Which rows of the Q and G conditions a lower bound can do without

Example 1: BeP⁺ at 2.70 Å (triplet), in def2-SVP

BeP⁺, with its nuclei 2.70 Å apart along z. We keep 6 electrons in 21 localized ROHF/def2-SVP orbitals of the triplet, and freeze 12 core electrons. Filled in Hartree–Fock: 1 = σ(Be–P), 2 = s(P). Half filled: 3 = px(P), 4 = py(P). Empty: 5 = sp(Be), 6 = px(Be), 7 = py(Be), 8 = σ*(Be–P). Outer (empty, and beyond the valence shells): 9–12 = s, px, py, pz on Be; 13–21 = s, px, py, pz, dxy, dyz, dz², dxz, dx²−y² on P.

H is the Hamiltonian in these orbitals, defined by its integrals rounded to doubles, and E₀ is its lowest triplet energy, in this finite basis and not the continuum. Energies are in millihartree, measured from the Hartree–Fock energy, rounded to −354.86604 hartree. Hartree–Fock means the solution that our iterations reach, which need not be the lowest. Bounds are proved, rounding errors included, and other numbers are only computed. The bounds are rounded outwards, and the windows between them come from the printed numbers, as do percentages. A solve can stop short of its optimum, usually by under 0.1 millihartree, so two solves of the same program can differ slightly.

A lower bound L comes from a semidefinite program that writes H − L as a sum of squares, plus terms that vanish at this electron number and spin. The P, Q and G conditions supply the squares O†O in which O is a sum of terms a_p a_q (P), of terms a†_p a†_q (Q), or of terms a†_p a_q and a constant (G). The T2′ condition supplies (C + u)†(C + u) + (C + v)(C + v)†, whose three-body parts cancel. Here C is a sum of cubic terms a†_p a_q a_r, and u and v are sums of single annihilators. We take the state with S_z = S, and use the terms of T2′ that change S_z by ½. The dual program minimizes the energy over one- and two-electron density matrices that give the vanishing terms a zero mean and no allowed square a negative one. No real state need have these relaxed density matrices. A square's mean is a quadratic form in its coefficients, so each condition says that this form's matrix has no negative eigenvalue. To write it, we normal-order the terms with respect to Hartree–Fock, and count distinct products of spin-orbital operators as orthonormal.

An upper bound comes from a trial state, for which we try two or more choices of orbitals and starting point, suggested by a rough solve with T2′, and keep the most promising. Apart from the bound, we compute the state's second-order perturbation correction, from a random sample of its terms if there are too many to sum.

A selected-CI trial state of about 67,000 determinants in natural orbitals gives E₀ ≤ −126.9, and second-order perturbation theory would lower its energy by 0.02. P, Q and G give E₀ ≥ −147.6, so the window between the bounds is 20.7 wide.

We also impose T2′ on the 3008 index triples pqr with at most one outer index, and keep it throughout this search. Then E₀ ≥ −131.2, a window of 4.3.

Each of P, Q and G splits into blocks by the spin of O, with a row for each of its orthonormal two-operator terms. The table describes an optimal certificate, apart from its T2′ squares. A block's weight is the sum of its squared coefficients, its rank counts the orthogonal squares that weigh over 1 millihartree, and its slack is the mean of its squares in the trial state. With T2′, the ranks can depend on how many squares our solver starts with, and need not be what the optimum requires.
block | rows | rank | weight | slack
same-spin P | 420 | 261 | 22000 | 0.2
opposite-spin P | 441 | 277 | 28000 | 0.4
same-spin Q | 420 | 0 | under 1 | 0.0
opposite-spin Q | 441 | 1 | 43 | 0.0
spin-conserving G | 882 | 45 | 5400 | 1.2
spin-flip G | 882 | 34 | 1400 | 0.1

We now remove rows from Q and G, to make the program smaller. We sort the orbitals into classes: n = 2 (filled, on one atom); f = 1 (other filled); h = 3, 4 (half filled); e = 5–8 (empty valence); o = 9–21 (outer). The rows n†o of G are the terms a†_p a_q with p in n and q in o, the rows n†o† of Q are the terms a†_p a†_q, and ∗ is any orbital. Each round tries several removals, solves each roughly to find its loss, and keeps the one that loses least per row. We then solve that one accurately, so its bound can differ a little from what the loss suggests. Before solving, we find the rows' weight in the present certificate, and their deletion cost: the mean that the squares would have at the relaxed density matrices, where they now vanish, if we just deleted those terms.

A round's candidates are all such sets of rows, each within one block, that hold over 3.5% of the rows left in Q and G, counting as one any that would remove the same pairs of orbitals from the same block. If we have more than eight to choose from, we try the four with the lowest value of (deletion cost + 0.01 × weight + 0.3)/rows^1.5, and four others at random. We leave out of the tables any whose solve doesn't converge. We stop after 11 rounds, or sooner if our losses reach half the window of P, Q and G, or if a round has fewer than four removals to compare.

Round 1, with 2625 rows of Q and G. We try 8 of the 26 candidates.
removal | rows | weight | deletion cost
(a) o†∗† from same-spin Q | 364 | 0.0 | 0.00
(b) ∗†∗† from same-spin Q | 420 | 0.0 | 0.00
(c) o†∗† from opposite-spin Q | 377 | 0.3 | 0.25
(d) ∗†∗† from opposite-spin Q | 441 | 43 | 0.00
(e) o†e from spin-conserving G | 104 | 14 | 0.56
(f) e†∗ from spin-flip G | 168 | 49 | 0.37
(g) o†o from spin-flip G | 338 | 89 | 0.08
(h) o†∗ from spin-flip G | 546 | 91 | 0.38
Losses (here and below, from the unrounded bounds), smallest first: (b) 0.00, (a) 0.00, (c) 0.01, (d) 0.01, (f) 0.04, (g) 0.04, (h) 0.07, (e) 0.27.
We remove (b), which leaves E₀ ≥ −131.2, a window of 4.3.

Round 2, with 2205 rows of Q and G. We try 8 of the 26 candidates.
removal | rows | weight | deletion cost
(a) o†o† from opposite-spin Q | 169 | 0.2 | 0.18
(b) o†∗† from opposite-spin Q | 377 | 0.3 | 0.25
(c) ∗†∗† from opposite-spin Q | 441 | 43 | 0.00
(d) o†o from spin-flip G | 338 | 89 | 0.08
(e) o†∗ from spin-flip G | 546 | 91 | 0.38
(f) ∗†h from spin-flip G | 84 | 6.8 | 0.16
(g) ∗†e from spin-flip G | 168 | 32 | 0.12
(h) ∗†o from spin-flip G | 546 | 1400 | 0.47
Losses, smallest first: (c) 0.01, (a) 0.01, (b) 0.01, (f) 0.02, (g) 0.02, (d) 0.04, (e) 0.07, (h) 0.09.
We remove (c), which leaves E₀ ≥ −131.2, a window of 4.3.

Round 3, with 1764 rows of Q and G. We try 8 of the 20 candidates.
removal | rows | weight | deletion cost
(a) o†e from spin-conserving G | 104 | 14 | 0.56
(b) o†∗ from spin-conserving G | 546 | 870 | 14.8
(c) ∗†e from spin-conserving G | 168 | 320 | 6.4
(d) o†e from spin-flip G | 104 | 1.5 | 0.03
(e) o†o from spin-flip G | 338 | 89 | 0.08
(f) o†∗ from spin-flip G | 546 | 91 | 0.45
(g) ∗†e from spin-flip G | 168 | 38 | 0.13
(h) ∗†o from spin-flip G | 546 | 1500 | 0.55
Losses, smallest first: (d) 0.00, (g) 0.02, (e) 0.05, (f) 0.10, (h) 0.13, (a) 0.27, (c) 1.3, (b) 4.3.
We remove (d), which leaves E₀ ≥ −131.2, a window of 4.3.

Round 4, with 1660 rows of Q and G. We try 8 of the 19 candidates.
removal | rows | weight | deletion cost
(a) e†o from spin-conserving G | 104 | 470 | 1.5
(b) o†e from spin-conserving G | 104 | 14 | 0.57
(c) e†o from spin-flip G | 104 | 37 | 0.02
(d) e†∗ from spin-flip G | 168 | 44 | 0.38
(e) o†o from spin-flip G | 338 | 72 | 0.07
(f) o†∗ from spin-flip G | 442 | 72 | 0.43
(g) ∗†o from spin-flip G | 546 | 1500 | 0.52
(h) ∗†∗ from spin-flip G | 778 | 1500 | 0.00
Losses, smallest first: (c) 0.01, (d) 0.04, (e) 0.05, (f) 0.10, (g) 0.13, (h) 0.13, (b) 0.28, (a) 1.3.
We remove (c), which leaves E₀ ≥ −131.2, a window of 4.3.

Round 5, with 1556 rows of Q and G. We try 8 of the 18 candidates.
removal | rows | weight | deletion cost
(a) h†∗ from spin-conserving G | 84 | 800 | 3.9
(b) o†o from spin-conserving G | 338 | 840 | 2.6
(c) ∗†∗ from spin-conserving G | 882 | 5500 | 0.30
(d) e†∗ from spin-flip G | 64 | 5.0 | 0.35
(e) o†o from spin-flip G | 338 | 59 | 0.06
(f) o†∗ from spin-flip G | 442 | 60 | 0.41
(g) ∗†h from spin-flip G | 84 | 6.3 | 0.15
(h) ∗†∗ from spin-flip G | 674 | 1300 | 0.00
Losses, smallest first: (g) 0.02, (d) 0.03, (e) 0.04, (f) 0.09, (h) 0.12, (a) 2.8, (b) 3.1, (c) 4.5.
We remove (e), which leaves E₀ ≥ −131.3, a window of 4.4.

Round 6, with 1218 rows of Q and G. We try 8 of the 21 candidates.
removal | rows | weight | deletion cost
(a) o†e from spin-conserving G | 104 | 14 | 0.57
(b) ∗†h from spin-conserving G | 84 | 300 | 6.7
(c) h†∗ from spin-flip G | 84 | 43 | 0.05
(d) e†∗ from spin-flip G | 64 | 1.4 | 0.20
(e) o†h from spin-flip G | 52 | 0.3 | 0.01
(f) o†∗ from spin-flip G | 104 | 0.7 | 0.35
(g) ∗†h from spin-flip G | 84 | 2.9 | 0.07
(h) ∗†∗ from spin-flip G | 336 | 1000 | 0.00
Losses, smallest first: (c) 0.01, (e) 0.01, (g) 0.01, (d) 0.02, (f) 0.04, (h) 0.07, (a) 0.28, (b) 3.4.
We remove (c), which leaves E₀ ≥ −131.3, a window of 4.4.

Round 7, with 1134 rows of Q and G. We try 8 of the 25 candidates.
removal | rows | weight | deletion cost
(a) o†e from spin-conserving G | 104 | 14 | 0.56
(b) ∗†f from spin-conserving G | 42 | 40 | 8.9
(c) e†∗ from spin-flip G | 64 | 0.8 | 0.13
(d) o†h from spin-flip G | 52 | 0.3 | 0.01
(e) o†∗ from spin-flip G | 104 | 0.6 | 0.31
(f) ∗†h from spin-flip G | 76 | 1.1 | 0.02
(g) ∗†e from spin-flip G | 48 | 10 | 0.04
(h) ∗†o from spin-flip G | 52 | 890 | 0.34
Losses, smallest first: (f) 0.01, (d) 0.01, (g) 0.01, (c) 0.02, (e) 0.04, (h) 0.06, (a) 0.28, (b) 1.7.
We remove (f), which leaves E₀ ≥ −131.3, a window of 4.4.

Round 8, with 1058 rows of Q and G. We try 8 of the 25 candidates.
removal | rows | weight | deletion cost
(a) o†e from spin-conserving G | 104 | 14 | 0.56
(b) ∗†n from spin-conserving G | 42 | 52 | 10.5
(c) ∗†h from spin-conserving G | 84 | 300 | 6.7
(d) ∗†∗ from spin-conserving G | 882 | 5600 | 0.30
(e) e†∗ from spin-flip G | 48 | 0.7 | 0.11
(f) o†∗ from spin-flip G | 52 | 0.3 | 0.24
(g) ∗†e from spin-flip G | 48 | 8.5 | 0.03
(h) ∗†∗ from spin-flip G | 176 | 770 | 0.00
Losses, smallest first: (g) 0.01, (e) 0.01, (f) 0.03, (h) 0.05, (a) 0.28, (b) 3.4, (c) 3.5, (d) 4.8.
We remove (g), which leaves E₀ ≥ −131.3, a window of 4.4.

Round 9, with 1010 rows of Q and G. We try 8 of the 21 candidates.
removal | rows | weight | deletion cost
(a) o†h from spin-conserving G | 52 | 16 | 7.0
(b) o†e from spin-conserving G | 104 | 14 | 0.56
(c) o†o from spin-conserving G | 338 | 840 | 2.6
(d) ∗†e from spin-conserving G | 168 | 320 | 6.4
(e) ∗†o from spin-conserving G | 546 | 4900 | 14.4
(f) o†∗ from spin-flip G | 52 | 0.2 | 0.21
(g) ∗†f from spin-flip G | 38 | 0.1 | 0.04
(h) ∗†∗ from spin-flip G | 128 | 710 | 0.00
Losses, smallest first: (g) 0.01, (f) 0.02, (h) 0.04, (b) 0.28, (d) 1.3, (a) 3.1, (c) 3.2, (e) 4.8.
We remove (g), which leaves E₀ ≥ −131.3, a window of 4.4.

Round 10, with 972 rows of Q and G. We try 8 of the 19 candidates.
removal | rows | weight | deletion cost
(a) n†∗ from spin-conserving G | 42 | 2900 | 10.8
(b) e†o from spin-conserving G | 104 | 460 | 1.5
(c) o†e from spin-conserving G | 104 | 14 | 0.56
(d) o†o from spin-conserving G | 338 | 840 | 2.6
(e) o†∗ from spin-conserving G | 546 | 870 | 15.0
(f) ∗†h from spin-conserving G | 84 | 300 | 6.7
(g) ∗†n from spin-flip G | 38 | 0.1 | 0.11
(h) ∗†o from spin-flip G | 52 | 460 | 0.11
Losses, smallest first: (g) 0.01, (h) 0.03, (c) 0.27, (b) 1.4, (d) 3.2, (f) 3.5, (a) 3.6, (e) 4.7.
We remove (g), which leaves E₀ ≥ −131.3, a window of 4.4.

Round 11, with 934 rows of Q and G. We try 8 of the 17 candidates.
removal | rows | weight | deletion cost
(a) n†∗ from spin-conserving G | 42 | 3000 | 10.9
(b) e†o from spin-conserving G | 104 | 470 | 1.5
(c) o†h from spin-conserving G | 52 | 16 | 7.0
(d) o†e from spin-conserving G | 104 | 14 | 0.56
(e) o†o from spin-conserving G | 338 | 840 | 2.6
(f) o†∗ from spin-conserving G | 546 | 870 | 15.0
(g) ∗†o from spin-conserving G | 546 | 5000 | 14.6
(h) ∗†∗ from spin-conserving G | 882 | 5800 | 0.31
Losses, smallest first: (d) 0.28, (b) 1.4, (c) 3.1, (e) 3.3, (a) 3.6, (f) 4.7, (g) 4.9, (h) 4.9.
We remove (d), which leaves E₀ ≥ −131.6, a window of 4.7.

In all, removing 68% of the rows of Q and G has taken the window from 4.3 to 4.7.

Example 2: BeCl at 2.45 Å (doublet), in 6-31+G

The definitions and methods carry over from above, with every symbol now referring to this example.

BeCl, with its nuclei 2.45 Å apart along z. We keep 9 electrons in 24 localized ROHF/6-31+G orbitals of the doublet, and freeze 12 core electrons. Filled in Hartree–Fock: 1 = σ(Be–Cl), 2 = s(Cl), 3 = px(Cl), 4 = py(Cl). Half filled: 5 = sp(Be). Empty: 6 = px(Be), 7 = py(Be), 8 = σ*(Be–Cl). Outer (empty, and beyond the valence shells): 9–16 = s, s′, px, py, pz, px′, py′, pz′ on Be; 17–24 = s, s′, px, py, pz, px′, py′, pz′ on Cl.

H is the Hamiltonian in these orbitals, defined by its integrals rounded to doubles, and E₀ is its lowest doublet energy, in this finite basis and not the continuum. Energies are in millihartree, measured from the Hartree–Fock energy, rounded to −474.08224 hartree.

We take the state with S_z = S.

A selected-CI trial state of about 400,000 determinants in natural orbitals gives E₀ ≤ −70.16, and second-order perturbation theory would lower its energy by less than 0.01. P, Q and G give E₀ ≥ −81.67, so the window between the bounds is 11.51 wide.

The table describes an optimal certificate.
block | rows | rank | weight | slack
same-spin P | 552 | 341 | 27000 | 1.2
opposite-spin P | 576 | 370 | 33000 | 1.6
same-spin Q | 552 | 5 | 90 | 0.0
opposite-spin Q | 576 | 12 | 1100 | 1.0
spin-conserving G | 1152 | 161 | 18000 | 6.3
spin-flip G | 1152 | 143 | 6000 | 1.4

We now remove rows from Q and G, to make the program smaller. We sort the orbitals into classes: n = 2–4 (filled, on one atom); f = 1 (other filled); h = 5 (half filled); e = 6–24 (empty). The rows n†e of G are the terms a†_p a_q with p in n and q in e, the rows n†e† of Q are the terms a†_p a†_q, and ∗ is any orbital.

With P, Q and G alone, we pass over any candidate that has 30% or more of the weight that Q and G began with.

Round 1, with 3432 rows of Q and G. We try 8 of the 20 candidates.
removal | rows | weight | deletion cost
(a) n†∗† from same-spin Q | 132 | 74 | 0.09
(b) e†e† from same-spin Q | 342 | 0.1 | 0.05
(c) e†∗† from same-spin Q | 532 | 26 | 0.06
(d) ∗†∗† from same-spin Q | 552 | 90 | 0.00
(e) e†e† from opposite-spin Q | 361 | 5.4 | 5.3
(f) e†∗† from opposite-spin Q | 551 | 74 | 6.8
(g) e†e from spin-flip G | 722 | 1400 | 1.1
(h) e†∗ from spin-flip G | 912 | 1400 | 7.2
Losses (here and below, from the unrounded bounds), smallest first: (c) 0.03, (b) 0.03, (a) 0.09, (d) 0.09, (g) 0.63, (h) 3.4, (e) 3.9, (f) 5.2.
We remove (c), which leaves E₀ ≥ −81.71, a window of 11.55.

Round 2, with 2900 rows of Q and G. We try 8 of the 21 candidates.
removal | rows | weight | deletion cost
(a) n†e† from opposite-spin Q | 114 | 52 | 0.48
(b) e†e† from opposite-spin Q | 361 | 5.4 | 5.3
(c) e†∗† from opposite-spin Q | 551 | 73 | 6.9
(d) ∗†∗† from opposite-spin Q | 576 | 1000 | 0.00
(e) e†n from spin-conserving G | 114 | 34 | 34.1
(f) e†e from spin-flip G | 722 | 1400 | 1.1
(g) e†∗ from spin-flip G | 912 | 1400 | 7.3
(h) ∗†n from spin-flip G | 144 | 160 | 4.4
Losses, smallest first: (f) 0.64, (a) 0.84, (h) 2.4, (g) 3.4, (b) 3.9, (c) 5.2, (d) 6.0, (e) 150.
We remove (f), which leaves E₀ ≥ −82.35, a window of 12.19.

Round 3, with 2178 rows of Q and G. We try 8 of the 20 candidates.
removal | rows | weight | deletion cost
(a) n†e† from opposite-spin Q | 114 | 86 | 0.74
(b) e†e† from opposite-spin Q | 361 | 5.4 | 5.3
(c) e†∗† from opposite-spin Q | 551 | 120 | 7.0
(d) ∗†∗† from opposite-spin Q | 576 | 1000 | 0.00
(e) ∗†n from spin-conserving G | 144 | 1100 | 48.1
(f) e†n from spin-flip G | 114 | 3.7 | 3.7
(g) e†∗ from spin-flip G | 190 | 12 | 6.4
(h) ∗†n from spin-flip G | 144 | 45 | 4.0
Losses, smallest first: (a) 0.93, (f) 2.4, (h) 2.6, (g) 2.8, (b) 4.1, (c) 5.4, (d) 6.5, (e) 168.
We remove (a), which leaves E₀ ≥ −83.28, a window of 13.12.

Round 4, with 2064 rows of Q and G. We try 8 of the 18 candidates.
removal | rows | weight | deletion cost
(a) e†e† from opposite-spin Q | 361 | 4.7 | 4.6
(b) e†∗† from opposite-spin Q | 437 | 19 | 5.8
(c) ∗†∗† from opposite-spin Q | 462 | 670 | 0.00
(d) e†n from spin-conserving G | 114 | 35 | 35.4
(e) n†∗ from spin-flip G | 144 | 2600 | 4.0
(f) e†n from spin-flip G | 114 | 4.2 | 4.1
(g) e†∗ from spin-flip G | 190 | 12 | 6.9
(h) ∗†n from spin-flip G | 144 | 68 | 4.7
Losses, smallest first: (e) 2.5, (f) 2.5, (h) 2.7, (g) 2.9, (a) 3.7, (b) 4.5, (c) 5.6, (d) 154.
We remove (a), which leaves E₀ ≥ −87.01, a window of 16.85.

Round 5, with 1703 rows of Q and G. We try 8 of the 17 candidates.
removal | rows | weight | deletion cost
(a) e†∗† from opposite-spin Q | 76 | 11 | 0.64
(b) ∗†∗† from opposite-spin Q | 101 | 150 | 0.00
(c) e†n from spin-conserving G | 114 | 38 | 38.2
(d) e†e from spin-conserving G | 722 | 5500 | 17.7
(e) n†∗ from spin-flip G | 144 | 3200 | 5.5
(f) e†∗ from spin-flip G | 190 | 13 | 8.4
(g) ∗†n from spin-flip G | 144 | 48 | 6.0
(h) ∗†e from spin-flip G | 190 | 4400 | 8.6
Losses, smallest first: (a) 0.75, (b) 1.9, (g) 2.8, (e) 3.0, (f) 3.1, (h) 3.2, (c) 156, (d) 320.
We remove (a), which leaves E₀ ≥ −87.76, a window of 17.60.

In all, removing 53% of the rows of Q and G has taken the window from 11.51 to 17.60.

Example 3: AlP⁺ at 3.95 Å (quartet), in cc-pVDZ

The definitions and methods carry over from above, with every symbol now referring to this example.

AlP⁺, with its nuclei 3.95 Å apart along z. We keep 7 electrons in 26 localized ROHF/cc-pVDZ orbitals of the quartet, and freeze 20 core electrons. Filled in Hartree–Fock: 1 = s(Al), 2 = s(P). Half filled: 3 = pz(P), 4 = px(P), 5 = py(P). Empty: 6 = px(Al), 7 = py(Al), 8 = pz(Al). Outer (empty, and beyond the valence shells): 9–17 = s, px, py, pz, dxy, dyz, dz², dxz, dx²−y² on Al; 18–26 = s, px, py, pz, dxy, dyz, dz², dxz, dx²−y² on P.

H is the Hamiltonian in these orbitals, defined by its integrals rounded to doubles, and E₀ is its lowest quartet energy, in this finite basis and not the continuum. Energies are in millihartree, measured from the Hartree–Fock energy, rounded to −582.38119 hartree.

We take the state with S_z = S.

A selected-CI trial state of about 400,000 determinants in natural orbitals gives E₀ ≤ −122.66, and second-order perturbation theory would lower its energy by less than 0.01. P, Q and G give E₀ ≥ −131.51, so the window between the bounds is 8.85 wide.

The table describes an optimal certificate.
block | rows | rank | weight | slack
same-spin P | 650 | 431 | 33000 | 1.8
opposite-spin P | 676 | 449 | 33000 | 1.3
same-spin Q | 650 | 0 | under 1 | 0.0
opposite-spin Q | 676 | 3 | 320 | 0.6
spin-conserving G | 1352 | 110 | 19000 | 4.2
spin-flip G | 1352 | 104 | 6000 | 0.9

We now remove rows from Q and G, to make the program smaller. We sort the orbitals into classes: f = 1, 2 (filled); h = 3–5 (half filled); e = 6–26 (empty). The rows f†e of G are the terms a†_p a_q with p in f and q in e, the rows f†e† of Q are the terms a†_p a†_q, and ∗ is any orbital.

With P, Q and G alone, we pass over any candidate that has 30% or more of the weight that Q and G began with.

Round 1, with 4030 rows of Q and G. We try 8 of the 20 candidates.
removal | rows | weight | deletion cost
(a) h†∗† from same-spin Q | 144 | 0.0 | 0.00
(b) e†e† from same-spin Q | 420 | 0.0 | 0.00
(c) e†∗† from same-spin Q | 630 | 0.0 | 0.00
(d) ∗†∗† from same-spin Q | 650 | 0.5 | 0.00
(e) e†e† from opposite-spin Q | 441 | 4.5 | 4.6
(f) e†∗† from opposite-spin Q | 651 | 6.3 | 5.3
(g) e†∗ from spin-conserving G | 1092 | 5700 | 77.6
(h) ∗†∗ from spin-flip G | 1352 | 6000 | 0.00
Losses (here and below, from the unrounded bounds), smallest first: (d) 0.00, (a) 0.00, (b) 0.00, (c) 0.00, (e) 0.76, (f) 0.76, (h) 5.0, (g) 388.
We remove (d), which leaves E₀ ≥ −131.51, a window of 8.85.

Round 2, with 3380 rows of Q and G. We try 8 of the 21 candidates.
removal | rows | weight | deletion cost
(a) h†e† from opposite-spin Q | 126 | 1.2 | 0.73
(b) e†e† from opposite-spin Q | 441 | 4.5 | 4.6
(c) e†∗† from opposite-spin Q | 651 | 6.3 | 5.3
(d) ∗†∗† from opposite-spin Q | 676 | 320 | 0.00
(e) e†h from spin-conserving G | 126 | 130 | 34.4
(f) h†∗ from spin-flip G | 156 | 490 | 7.9
(g) e†∗ from spin-flip G | 1092 | 2300 | 6.8
(h) ∗†h from spin-flip G | 156 | 130 | 8.4
Losses, smallest first: (a) 0.70, (d) 0.76, (b) 0.76, (c) 0.76, (f) 1.4, (h) 1.4, (g) 2.5, (e) 54.1.
We remove (d), which leaves E₀ ≥ −132.27, a window of 9.61.

Round 3, with 2704 rows of Q and G. We try 8 of the 20 candidates.
removal | rows | weight | deletion cost
(a) e†h from spin-conserving G | 126 | 140 | 34.3
(b) e†e from spin-conserving G | 882 | 5800 | 20.5
(c) ∗†h from spin-conserving G | 156 | 1200 | 25.5
(d) f†∗ from spin-flip G | 104 | 4400 | 15.3
(e) e†h from spin-flip G | 126 | 38 | 1.4
(f) e†e from spin-flip G | 882 | 2000 | 0.57
(g) e†∗ from spin-flip G | 1092 | 2100 | 9.3
(h) ∗†∗ from spin-flip G | 1352 | 6900 | 0.00
Losses, smallest first: (f) 0.67, (e) 0.75, (g) 3.8, (d) 4.0, (h) 4.6, (a) 53.8, (c) 92.1, (b) 255.
We remove (f), which leaves E₀ ≥ −132.94, a window of 10.28.

Round 4, with 1822 rows of Q and G. We try 8 of the 23 candidates.
removal | rows | weight | deletion cost
(a) e†h from spin-conserving G | 126 | 150 | 34.8
(b) e†e from spin-conserving G | 882 | 6100 | 21.5
(c) e†∗ from spin-conserving G | 1092 | 6300 | 83.6
(d) h†e from spin-flip G | 126 | 310 | 0.31
(e) h†∗ from spin-flip G | 156 | 360 | 7.2
(f) e†h from spin-flip G | 126 | 22 | 1.1
(g) e†∗ from spin-flip G | 210 | 34 | 12.2
(h) ∗†f from spin-flip G | 104 | 180 | 11.9
Losses, smallest first: (d) 0.24, (f) 0.83, (e) 1.6, (g) 3.2, (h) 3.9, (a) 56.1, (b) 266, (c) 410.
We remove (d), which leaves E₀ ≥ −133.17, a window of 10.51.

Round 5, with 1696 rows of Q and G. We try 8 of the 20 candidates.
removal | rows | weight | deletion cost
(a) h†e from spin-conserving G | 126 | 4600 | 33.9
(b) e†e from spin-conserving G | 882 | 6200 | 22.1
(c) e†∗ from spin-conserving G | 1092 | 6400 | 86.1
(d) ∗†f from spin-conserving G | 104 | 480 | 74.6
(e) f†e from spin-flip G | 84 | 3300 | 15.6
(f) f†∗ from spin-flip G | 104 | 3600 | 16.4
(g) e†h from spin-flip G | 126 | 18 | 0.97
(h) e†∗ from spin-flip G | 210 | 28 | 10.3
Losses, smallest first: (g) 0.76, (e) 3.0, (h) 3.0, (f) 3.7, (a) 139, (b) 270, (c) 420, (d) 519.
We remove (g), which leaves E₀ ≥ −133.92, a window of 11.26.

Round 6, with 1570 rows of Q and G. We try 8 of the 17 candidates.
removal | rows | weight | deletion cost
(a) h†∗ from spin-conserving G | 156 | 5300 | 23.5
(b) e†e from spin-conserving G | 882 | 6300 | 22.5
(c) e†∗ from spin-conserving G | 1092 | 6500 | 87.6
(d) ∗†f from spin-conserving G | 104 | 480 | 77.5
(e) ∗†h from spin-conserving G | 156 | 1300 | 28.2
(f) f†e from spin-flip G | 84 | 2300 | 12.6
(g) ∗†f from spin-flip G | 104 | 140 | 9.1
(h) ∗†∗ from spin-flip G | 218 | 2600 | 0.00
Losses, smallest first: (f) 2.3, (h) 3.0, (g) 3.0, (e) 122, (a) 226, (b) 274, (c) 426, (d) 523.
We remove (h), which leaves E₀ ≥ −136.89, a window of 14.23.

In all, removing 66% of the rows of Q and G has taken the window from 8.85 to 14.23.